Ground state of 14 particles with the inverse-cube repulsion 1/r³ on an oblate spheroid

14 identical classical particles lie on the spheroid ρ² + (z/0.5)² = 1 (ρ is the distance from the z axis). Each of the 91 pairs adds v = 1/r³, with r the straight-line distance. Enclose the lowest energy E₀ over all configurations.

Bounds, including the cost of any other n, are rounded outwards (lower ones down, upper ones up). Gaps come from the printed bounds.

The tangent in r² at r = 1.47 gives v ≥ 0.78702 − 0.21853r² (rounded outwards). All points lie in a ball of squared radius 1, so Σ_pairs r² ≤ 196, and E₀ ≥ 28.7. A regular 14-gon at ρ = 1 has the distances 0.445, 0.868, 1.247, 1.564, 1.802, 1.95, 2. Unrounded, they give v = 11.34, 1.530, 0.5157, 0.2616, 0.1709, 0.1349, 0.1250, so E₀ ≤ 197.

The best of 600 numerical descents (point group C2h), with its particles grouped by place on the meridian, and with distances and energies from the unrounded positions:
particles | ρ | z | azimuths φ (°) | nearest r | Σv within
3 | 0.474 | 0.44 | 60 180 300 | 0.73 to 0.74 | 5.4331
8 | 0.99 to 1 | −0.08 to 0.08 | 0 45 90 135 180 225 270 315 | 0.73 to 0.77 | 22.3506
3 | 0.474 | −0.44 | 0 120 240 | 0.73 to 0.74 | 5.4331
Pairs between rows add 24.4153 (1 with 2), 7.3863 (1 with 3), 24.4153 (2 with 3). The total, verified and rounded up, gives E₀ ≤ 89.434.

Let K(x, x′) = Σ_m K_m(s, s′) cos m(φ − φ′), s being the place on the meridian. If each K_m is a positive semidefinite form in a few functions of s, then Σ_ij K, with i = j included, is a sum of squares. Subtracting it and sharing the one-body terms among the pairs gives E₀ ≥ 91 min [v − 2K(x, x′) + W(x) + W(x′)] with W = −K(x, x)/13. With functions adapted to the trial configuration above, a semidefinite program picks K at sampled positions, and the minimum is then bounded rigorously on small cells that cover all positions. Its dual, the relaxed optimum, is a pair distribution that no configuration need have. The table gives its (uncertified) particle count and mean z in zones cut midway between the rows above. Gaps are relative to 14a|v′(a)| = 102, with a = 0.743 the median nearest distance.
functions for m = 0, 1, … | relaxed optimum | lower bound | gap | seconds
4 2 1 | 0.03 at 0.46, 13.94 at ≈0, 0.03 at −0.46 | 50.9 | 38% | 5.8
4 3 2 1 1 | 2.25 at 0.48, 9.5 at ≈0, 2.25 at −0.48 | 76.4 | 13% | 5.3
6 4 4 3 2 1 1 | 2.81 at 0.44, 8.37 at ≈0, 2.82 at −0.44 | 88.40 | 1.0% | 7.2
9 7 6 5 4 3 2 1 1 1 | 2.91 at 0.44, 8.18 at ≈0, 2.91 at −0.44 | 89.230 | 0.20% | 10
12 10 9 8 7 6 5 4 3 3 2 1 1 | 2.94 at 0.44, 8.12 at ≈0, 2.94 at −0.44 | 89.339 | 0.093% | 18

A harmonic costs nothing on a thin ring where its own sum vanishes. On the trial's largest row, the unrounded angles give Σ_ij cos m(φ − φ′) = 0, 0.0007, 0, 1×10⁻⁷, 0, 0.01, 0, 63.98, 0, 0.02, 0, 9×10⁻⁶ for m = 1 to 12. Of the best kernel's gap of 0.095 (with shares from unrounded values), 14% is the trial's Σ_ij K, led by m = 0 (7%) and m = 2 (4%). Passing from sampled positions to whole cells loses 64%, and the rest is pairs above the minimum.

The number n of particles with |z| < 0.5 cos(9π/32) ≈ 0.317 is 8 in the trial and 8.12 in the best kernel's relaxed optimum. Once n is fixed, pairs with two, one or no particles there can have separate minima. For n = 8 a new kernel gives 28 × 0.949254 + 48 × 0.983873 + 15 × 1.036893 ≥ 89.358. One more kernel is made for n = 0 to 7 together and one for n = 9 to 14 together (65 s in all), and each n takes the best bound from any kernel, the earlier ones included:
n | E, at least
0 to 5 | 91.701
6 | 90.994
7 | 90.171
8 | 89.358
9 | 89.932
10 | 90.862
11 to 14 | 91.572
Every ground state thus has n = 8, and any other n costs at least 0.49 more. In all, 89.358 ≤ E₀ ≤ 89.434, a gap of 0.075% against the tangent's 60%.